Cluster expansion of a lattice gas on the Shastry–Sutherland lattice: how to share the energy among clusters

The infinite Shastry–Sutherland lattice has sites (1,−2), (−2,−1), (2,1), (−1,2), repeated with periods (6,0) and (0,6), with metric R² = x² + y². Each site has an occupation n = 0 or 1, and H = Σ V nᵢnⱼ + Σ W nᵢnⱼnₖ + Σ Y nᵢnⱼnₖnₗ − Σ μ nᵢ, counting each pair once, with couplings labelled by symmetry class. W acts on every image of the triangle (2,1), (−1,2), (1,4) (1 per site). Y acts on every image of the square (1,−2), (−2,−1), (2,1), (−1,2) (1/2 per site).

class | R² | example | pairs per site
1 | 8 | (4,−1) to (2,1) | 1/2
2 | 10 | (2,1) to (−1,2) | 2
4 | 32 | (1,−2) to (5,2) | 1/2

Bound the ground-state energy per site, E₀, for (V₁, V₂, V₄, W, Y, μ) = (5, 1, −2, 1, −1, 9), (4, 2, 1, −1, 1, 9) and (10, 6, −3, 1, 2, 9).

With spatial averages θ = ⟨n⟩, P = ⟨nᵢnⱼ⟩, T = ⟨nᵢnⱼnₖ⟩ and U = ⟨nᵢnⱼnₖnₗ⟩, the energy per site is E = (1/2)V₁P₁ + 2V₂P₂ + (1/2)V₄P₄ + WT + (1/2)YU − μθ. If a cluster's energy ε averages to E over its symmetry images, then E₀ ≥ min ε. Equal shares divide each coefficient by the number of such terms in the cluster. Optimized shares, from a linear program, move weight between terms that are congruent under the lattice's symmetries. Consistent marginals also allow differences of congruent products that are not in H, which average to zero too. Every bound is checked exactly on all states. The clusters need not be nested, and a site's letter also stands for its value.

sites | cluster | terms in θ, P₁, P₂, P₄, T, U | states up to symmetry
7 | a (1,−2), b (−2,−1), c (2,1), d (−1,2), e (5,2), f (1,4), g (4,5) | 7, 1, 8, 1, 1, 2 | 72
9 | a (1,−2), b (−2,−1), c (4,−1), d (2,1), e (−1,2), f (5,2), g (1,4), k (−2,5), l (4,5) | 9, 2, 12, 2, 4, 2 | 288
12 | a (2,−5), b (−1,−4), c (−5,−2), d (1,−2), e (−2,−1), f (4,−1), g (−4,1), k (2,1), l (−1,2), m (5,2), o (1,4), p (−2,5) | 12, 4, 16, 4, 8, 1 | 1044

For (5, 1, −2, 1, −1, 9), take vacancies only where y ≡ 1, 5 mod 9 (12-site cell). Its moments (θ, P₁, P₂, P₄, T, U) are (2/3, 1/3, 1/3, 2/3, 0, 0), so E₀ ≤ −31/6. The table gives a lowest state of each cluster under equal shares, and its lower bounds. Gaps, in brackets, are relative to the ordering energy (a uniformly random configuration’s energy minus this one’s), −113/32 + 31/6 = 157/96.

sites | lowest state | equal | optimized | marginals
7 | 1110111 | −209/28 (140%) | −21/4 (5.1%) | −31/6
9 | 110101111 | −85/12 (117%) | −21/4 (5.1%) | −31/6
12 | 101110011101 | −13/2 (82%) | −16/3 (10%) | −31/6

So E₀ = −31/6. On 7 sites equal shares pick 1110111, which, averaged over the cluster's symmetries, gives ⟨d⟩ = 1/2 but ⟨b⟩ = 1, although these are congruent. On 7 sites optimized shares still allow 0110011 (1/3), 1001110 (1/3) and 1110111 (1/3), which give ⟨bc⟩ = 2/3 but ⟨ad⟩ = 1/2.

For (4, 2, 1, −1, 1, 9), take vacancies only where x + y ≡ 2 mod 3 (4-site cell). Its moments are (3/4, 1/2, 1/2, 1/2, 1/4, 0), so E₀ ≤ −15/4. Gaps, in brackets, are relative to the ordering energy, −95/32 + 15/4 = 25/32. Consistent marginals gain nothing over optimized shares on these clusters.

sites | lowest state | equal | optimized
7 | 0111101 | −31/7 (87%) | −23/6 (11%)
9 | 111001111 | −19/4 (128%) | −15/4
12 | 111001100111 | −5 (160%) | −15/4

So E₀ = −15/4.

For (10, 6, −3, 1, 2, 9), take particles only where y ≡ 1, 5 mod 9 (12-site cell). Its moments are (1/3, 0, 0, 1/3, 0, 0), so E₀ ≤ −7/2. Gaps, in brackets, are relative to the ordering energy, −7/16 + 7/2 = 49/16. Consistent marginals gain nothing over optimized shares on these clusters.

sites | lowest state | equal | optimized
7 | 1000110 | −75/14 (61%) | −7/2
9 | 010100011 | −19/4 (41%) | −7/2
12 | 001100001100 | −15/4 (8.2%) | −7/2

So E₀ = −7/2. On 7 sites equal shares pick 1000110, which gives ⟨a⟩ = 1 but ⟨b⟩ = 0.

The linear programs for the two largest clusters took 0.1 s on 9 sites and 0.4 s on 12 sites.